A moment bootstrap for the spinless t–V model on the checkerboard lattice at n = 1/3

Spinless fermions move on an infinite two-dimensional lattice with sites A and B in each cell. Each cell's bonds, with the far end's cell offset in brackets, are of two types:
  α (sides): A–B, A–B(1,0), B–A(0,1), A–B(1,−1), with t = 1, V = 2
  β (diagonals): A–A(1,0), B–B(0,1), with t = 0.25, V = 0.5
Each site has six bonds.

  H = Σ_bonds [−t T_ij + V n_i n_j],

with T_ij = c†_i c_j + h.c. and n_i = c†_i c_i. There are n = 1/3 fermions per site, or 2/3 per cell, and e is the ground-state energy per site. Which families of operators raise the lower bound on e most?

Bounds on e are rounded outwards (lower ones down, upper ones up), and a tiny safety margin can shift even round values. Gaps and percentages come from the rounded bounds.

For any operators O_a, the matrix ⟨O_a† O_b⟩ is positive semidefinite. The expectation values (moments) of a ground state averaged over the symmetries of H obey this. So the least energy of all symmetric moments that do, and that have the given density, is a lower bound, which a sum of squares certifies. Sites are named by position, so B10 is site B of cell (1,0). The equation of motion
  [c(A11), H] = −0.25 [c(A01) + c(A21)] − [c(B10) + c(B11) + c(B20) + c(B21)] + 0.5 [n(A01) + n(A21)] c(A11) + 2 [n(B10) + n(B11) + n(B20) + n(B21)] c(A11)
suggests which O to try.

Positive density matrices on single bonds, kept throughout, give e ≥ −1.5001. At that optimum the amplitudes g = ⟨c†_i c_j⟩ around a site have Σg² = 6 × 0.3333² ≈ 0.667, above Pauli's limit ⟨n⟩(1 − ⟨n⟩) = 0.333 × 0.667 ≈ 0.222. Operators are taken from windows: those of radius 0 to 2, counted in bonds, around the sites A01 B01 B10 A11 B11 hold 5, 18 and 40 sites. Taking as O every c_i and c†_i in the largest window gives −0.8164. With windows of radius 0, 1 and 2 this bound is −1.0400, −0.8478 and −0.8164.

Upper bounds come from trial states. Uncorrelated sites, filled at random, have energy 0.5. A Hartree–Fock state with about equal densities on all sites gives e ≤ −0.4423. Separate strips holding 13/15 of the bonds, in matrix-product states of bond dimension 120, give e ≤ −0.4382. A gap is the distance from a lower bound to −0.4423, relative to the energy 0.5 + 0.4423 = 0.9423 gained over the uncorrelated sites.

Each round now tries every remaining family and keeps the best. One-site operators fill the window of radius 2, and the others that of radius 1, which has 39 bonds. Here a pair i, j is a bond; a triple i, j, k is any three connected sites; l is two bonds from i; ñ_i = n_i − ½. Adjoints are included. The 7-site ρ is the density matrix of the sites A01 A02 B10 A11 B11 A12 B12. A ground state also has ⟨[H, O]⟩ = 0, which is tried for number-conserving O of low degree whose equation needs no new moments. Trials above a size limit were skipped. Each entry is the rise of the rounded lower bound, in percent of the distance 0.3741 from −0.8164 to the upper bound, and 0 stands for anything under 0.05.
family | new moments at first | round 1 | round 2 | round 3 | round 4
{n_i, c†_i c_j} | 224 | 32.7 | 0.4 | 0.5 | kept
c_i c_j | 65 | 12.4 | 0 | 0 | 0
ñ_i c_j | 350 | 63.9 | kept | kept | kept
c_i c_j c_k | 610 | 0 | 0.3 | 0 | 0
c†_i c_l | 436 | 0 | 0 | 0 | not tried
c_i c_l | 249 | 0 | 0 | 0 | 0
ñ_i c_l | 1091 | 13.2 | not tried | not tried | not tried
7-site ρ | 487 | 47.3 | 2.4 | kept | kept
⟨[H, O]⟩ = 0 | 0 | no equations | 0.1 | 0.2 | 0.6
Most of what 7-site ρ offered in round 1 is also supplied by ñ_i c_j. Most of what {n_i, c†_i c_j} offered in round 1 is also supplied by ñ_i c_j.

In the ladder each row adds to those above it. The last columns are some uncertified means at one optimum. Sums and limits use their unrounded values.
added | moments | largest matrix | seconds for this solve alone | lower bound | gap | T_ij on α | n_i n_j on α | T_ij on β | n_i n_j on β | Σg² | Pauli's limit
bonds only | 5 | 2 | <0.1 | −1.5001 | 112% | 0.667 | 0.000 | 0.667 | 0.000 | 0.667 | 0.222
c_i | 37 | 40 | <0.1 | −0.8164 | 40% | 0.381 | 0.000 | 0.218 | 0.000 | 0.169 | 0.222
ñ_i c_j | 387 | 118 | 1 | −0.5775 | 14% | 0.354 | 0.029 | 0.200 | 0.125 | 0.145 | 0.222
7-site ρ | 813 | 118 | 2 | −0.5686 | 13% | 0.356 | 0.033 | 0.200 | 0.126 | 0.147 | 0.222
{n_i, c†_i c_j} | 999 | 119 | 3 | −0.5668 | 13% | 0.356 | 0.033 | 0.198 | 0.127 | 0.146 | 0.222
⟨[H, O]⟩ = 0 | 999 | 119 | 3 | −0.5645 | 13% | 0.358 | 0.034 | 0.194 | 0.130 | 0.147 | 0.222

From the bound −0.5645 after round 4, leaving out c_i costs 0.0786; ñ_i c_j costs 0.0599; 7-site ρ costs 0.0110; {n_i, c†_i c_j} costs 0.0032; ⟨[H, O]⟩ = 0 costs 0.0023.

The gap 0.1222 of the best bound splits among the terms of H by the difference of their uncertified means:
term | coefficient per site | mean in the bound | in the best trial state | part of the gap
T_ij on α bonds | −2 | 0.358 | 0.372 | −0.028
n_i n_j on α bonds | 4 | 0.034 | 0.077 | 0.172
T_ij on β bonds | −0.25 | 0.194 | 0.219 | −0.006
n_i n_j on β bonds | 0.5 | 0.130 | 0.099 | −0.016

Result: −0.5645 ≤ e ≤ −0.4423, a gap of 13%.